Error bounds on the spatial extent of [CH₂CHCHCHO]⁻

C₄H₅O⁻ is the planar all-trans zigzag CH₂–CH–CH–CH–O, numbered 1 to 5 in that order. Its chain bonds lie in the yz plane at ±30° to +y, with the even atoms towards +z, and all its angles are 120°. It has C1–C2 = 1.38, C2–C3 = 1.43, C3–C4 = 1.41, C4–O5 = 1.26 and C–H = 1.09 Å. Ĥ is the Coulomb Hamiltonian of 6 π electrons (32 more are frozen) in 5 orbitals: π₁² π₂² π₃² of Hartree–Fock (RHF) in cc-pVDZ, and the 2 virtual π combinations closest to the STO-3G space. Its rounded integrals define a finite-basis problem, not the continuum one. Energies are in mEh, with totals counted from E(RHF) = −229.205 Eh. The Fock levels are π₁ −304 (44% on O5), π₂ −215 (38% on C2), π₃ −50 (42% on C3), π₄ 438 and π₅ 590 (32% on C3). Percentages are uncertified weights of orbitals on atoms and, below, of vectors in excitations i → a of the RHF determinant (only the largest are listed).

ψ is the lowest of 50 ¹A′ states (in Cs), and A is the spatial extent, Σr² over the 6 active electrons, about the centre of nuclear charge (in a₀²). Operators are projected on these states. Atomic orbitals are the valence STO-3G functions, projected on the active orbitals and Löwdin-orthogonalized. Enclose ⟨A⟩ in ψ from the means E, a and standard deviations σ, Δ of Ĥ, A in trial states φ: the normalized Møller–Plesset wavefunctions through a given order. A sharp floor under the second level may be used. Bounds are rounded outwards. Widths are taken from the printed bounds; other table entries, intermediate steps and diagnostics use unrounded values.

As an exception, ratios quoted in the text come from the printed numbers. Bounds on sin θ and the margin after ± are rounded up, and the worst-case cos θ down.

The one-electron matrix of A has the rounded eigenvalues 3.96, 8.79, 9.44, 21.97, 24.28. Filling the unrounded ones from either end with 3 pairs gives A₋ = 44.3 ≤ A ≤ A₊ = 111.4. Shell by shell, RHF gives 2×14.872 (π₁) + 2×15.657 (π₂) + 2×15.090 (π₃) ≈ 91.24. The determinant's Δ² = 2×5.90² (π₂ → π₄) + 2×5.58² (π₃ → π₅) + 2×2.13² (π₃ → π₄) + 2×1.80² (π₁ → π₄) + 2×1.45² (π₁ → π₅) + … ≈ 12.3², and its σ² = 186² is 14% π₂² → π₄², 12% π₃² → π₄² and 12% π₃² → π₅². The second ¹A′ level (85% π₃ → π₄), rounded down, is β = 234. A verified Cholesky factorization of Ĥ − β plus a rank-one term proves that only ψ lies below it (this step needs the whole matrix, and is not timed below).

Write ψ = φ cos θ + χ sin θ, with χ ⊥ φ. Any admixture of levels above β adds to the spread of φ's energy, so (Temple, Eckart) tan θ ≤ σ/(β − E), which for order 1 is 66.42/(234 + 32.7): at worst, sin θ = 0.2417 and cos θ = 0.9703. If B ⪰ 0 has mean b in φ, Cauchy–Schwarz gives ⟨B⟩ ≥ ⟨ψ|B|φ⟩²/b ≥ (b cos θ − Δ sin θ)²/b for a positive bracket (Weinhold). Here a = 91.08 and Δ = 11.28. For B = A − 44.3 the bracket is 46.78×0.9703 − 11.28×0.2417 = 42.66, so ⟨A⟩ ≥ 44.3 + 42.66²/46.78 ≈ 83.2. For B = 111.4 − A the bracket is 20.32×0.9703 − 11.28×0.2417 = 16.99, so ⟨A⟩ ≤ 111.4 − 16.99²/20.32 ≈ 97.2. Without Δ, the bound a ± (A₊ − A₋) sin θ = 91.08 ± 16.3 is 2.3 times as wide.

The same steps for each trial state, with the milliseconds taken to find it, give:
φ | dimension | ms | E | σ | a | Δ | sin θ ≤ | lower | upper
RHF | 1 | <0.1 | 0.0 | 186 | 91.24 | 12.3 | 0.622 | 62.3 | 108.2
order 1 | 28 | <0.1 | −32.7 | 66.4 | 91.08 | 11.3 | 0.242 | 83.2 | 97.2
order 2 | 50 | 0.1 | −37.4 | 29.5 | 90.58 | 11.1 | 0.109 | 87.6 | 93.2
order 3 | 50 | 0.1 | −38.3 | 13.7 | 90.28 | 11.0 | 0.0502 | 89.0 | 91.5
order 4 | 50 | 0.2 | −38.5 | 6.38 | 90.14 | 10.9 | 0.0235 | 89.6 | 90.7
order 6 | 50 | 0.2 | −38.5 | 1.39 | 90.05 | 10.9 | 0.00509 | 89.93 | 90.17
order 8 | 50 | 0.3 | −38.6 | 0.313 | 90.040 | 10.9 | 0.00115 | 90.014 | 90.066

The RHF value, 91.23699, is first excluded by order 4, and order 8 proves that correlation in this space lowers ⟨A⟩ by 1.170 to 1.223 a₀². The width at order 8 is 4.3% of 1.20, the distance from RHF's 91.24 to the uncertified true 90.04.

Diagonalization (uncertified) gives E₀ = −38.55 and ⟨A⟩ = 90.0409, and locates the slack. For some of the trial states, the table compares the bound on sin θ that an exact E₀ would allow with the true value, and then shows what the error χ is made of and how much it changes ⟨A⟩:
φ | E − E₀ | Eckart's √((E − E₀)/(β − E₀)) | true sin θ | χ | unsigned cosine of χ and (A − a)φ | linear term, sin 2θ ⟨χ, Aφ⟩ | ⟨A⟩ − a
order 1 | 5.8 | 0.15 | 0.095 | 64% doubles | 0.48 | −1.0 | −1.0
order 2 | 1.2 | 0.066 | 0.045 | 51% doubles | 0.55 | −0.54 | −0.54
order 3 | 0.25 | 0.031 | 0.021 | 46% doubles | 0.53 | −0.24 | −0.24
order 4 | 0.052 | 0.014 | 0.0097 | 46% doubles | 0.46 | −0.098 | −0.098
order 6 | 0.0024 | 0.0030 | 0.0022 | 49% doubles | 0.21 | −0.0098 | −0.0098

At order 2, the bound on sin θ is 2.4 times the truth: it allows for an error only 273 above E₀, while the root-mean-square excitation is 660.

With order 8's sin θ ≤ 0.00115, other observables are bounded too:
observable | range | RHF | a | Δ | lower | upper
π population of C1, the number of electrons in its atomic orbital | [0, 2] | 1.3514 | 1.3006 | 0.573 | 1.2993 | 1.3020
C2–C3 π bond order, ½(u†v + v†u) summed over spin, for their atomic p_x orbitals u and v | [−1, 1] | 0.5063 | 0.4877 | 0.451 | 0.4866 | 0.4888

Varying C4–O5, with new orbitals, order 8 gives:
C4–O5 | β − E | σ | sin θ ≤ | range | a | Δ | lower | upper
1.10 Å | 291 | 0.201 | 0.000691 | [44.1, 106.8] | 85.653 | 10.5 | 85.637 | 85.668
1.26 Å | 273 | 0.313 | 0.00115 | [44.3, 111.4] | 90.040 | 10.9 | 90.014 | 90.066
1.40 Å | 262 | 0.514 | 0.00197 | [44.4, 115.6] | 94.498 | 11.1 | 94.453 | 94.542
1.50 Å | 261 | 0.680 | 0.00261 | [44.4, 118.9] | 98.10 | 11.0 | 98.03 | 98.16

So ⟨A⟩ rises at each step from 1.10 Å to 1.50 Å.